A sum of squares for two coupled anharmonic coordinates

(a) A particle in two dimensions has H = −∇² + V with V = x²y² + x²/2 + y²/4 (ħ²/2m = 1). E₀ is its lowest energy. Enclose E₀ between a sum of squares and a Gaussian.
(b) As in (a), with V = x²y² + x²/2 + y².
(c) As in (a), with V = x²y² + x²/2 + 2y².

Bounds are rounded outwards (lower ones down, upper ones up). Gaps and percentages come from the rounded numbers as printed.

(a) For any real vector field W, H = ΣAᵢ†Aᵢ + U with Aᵢ = ∂ᵢ + Wᵢ and U = V + div W − |W|². So E₀ ≥ min U.

W = (x/2, y/2) has div W = 1 and |W|² = x²/4 + y²/4, so
  U = x²y² + x²/4 + 1
and E₀ ≥ 1.

W = (7x/10, y/2) has div W = 6/5 and |W|² = 49x²/100 + y²/4, so
  U = x²y² + x²/100 + 6/5
and E₀ ≥ 6/5 = 1.2.

Upper bound. Let ψ² be Gaussian with variances (α, β) and mean 0, so that its kinetic energy is 1/(4α) + 1/(4β). Here ⟨V⟩ = αβ + α/2 + β/4. With α = 1/2 and β = 1/2, E₀ ≤ (1/2 + 1/2) + (1/4 + 1/4 + 1/8) = 13/8 = 1.625.

So 1.200 ≤ E₀ ≤ 1.625, a gap of 27% of the zero-point energy. Numerically (uncertified) E₀ ≈ 1.5819. On the same scale the lower bounds 1.000 and 1.200 miss it by 37% and 24%, and the upper by 2.7%.

(b) W = (7x/10, 7y/10) has div W = 7/5 and |W|² = 49x²/100 + 49y²/100, so
  U = x²y² + x²/100 + 51y²/100 + 7/5
and E₀ ≥ 7/5 = 1.4.

W = (7x/10, y) has div W = 17/10 and |W|² = 49x²/100 + y², so
  U = x²y² + x²/100 + 17/10
and E₀ ≥ 17/10 = 1.7.

Upper bound. Here ⟨V⟩ = αβ + α/2 + β. With α = 1/2 and β = 1/2, E₀ ≤ (1/2 + 1/2) + (1/4 + 1/4 + 1/2) = 2.

So 1.70 ≤ E₀ ≤ 2.00, a gap of 15% of the zero-point energy. Numerically (uncertified) E₀ ≈ 1.957. On the same scale the lower bounds 1.40 and 1.70 miss it by 28% and 13%, and the upper by 2.2%.

(c) W = (2x/3, 2y/3) has div W = 4/3 and |W|² = 4x²/9 + 4y²/9, so
  U = x²y² + x²/18 + 14y²/9 + 4/3
and E₀ ≥ 4/3 > 1.333.

W = (7x/10, 141y/100) has div W = 211/100 and |W|² = 49x²/100 + 19881y²/10000, so
  U = x²y² + x²/100 + 119y²/10000 + 211/100
and E₀ ≥ 211/100 = 2.11.

Upper bound. Here ⟨V⟩ = αβ + α/2 + 2β. With α = 2/3 and β = 1/3, E₀ ≤ (3/8 + 3/4) + (2/9 + 1/3 + 2/3) = 169/72 < 2.348.

So 2.110 ≤ E₀ ≤ 2.348, a gap of 10% of the zero-point energy. Numerically (uncertified) E₀ ≈ 2.3162. On the same scale the lower bounds 1.333 and 2.110 miss it by 42% and 8.9%, and the upper by 1.4%.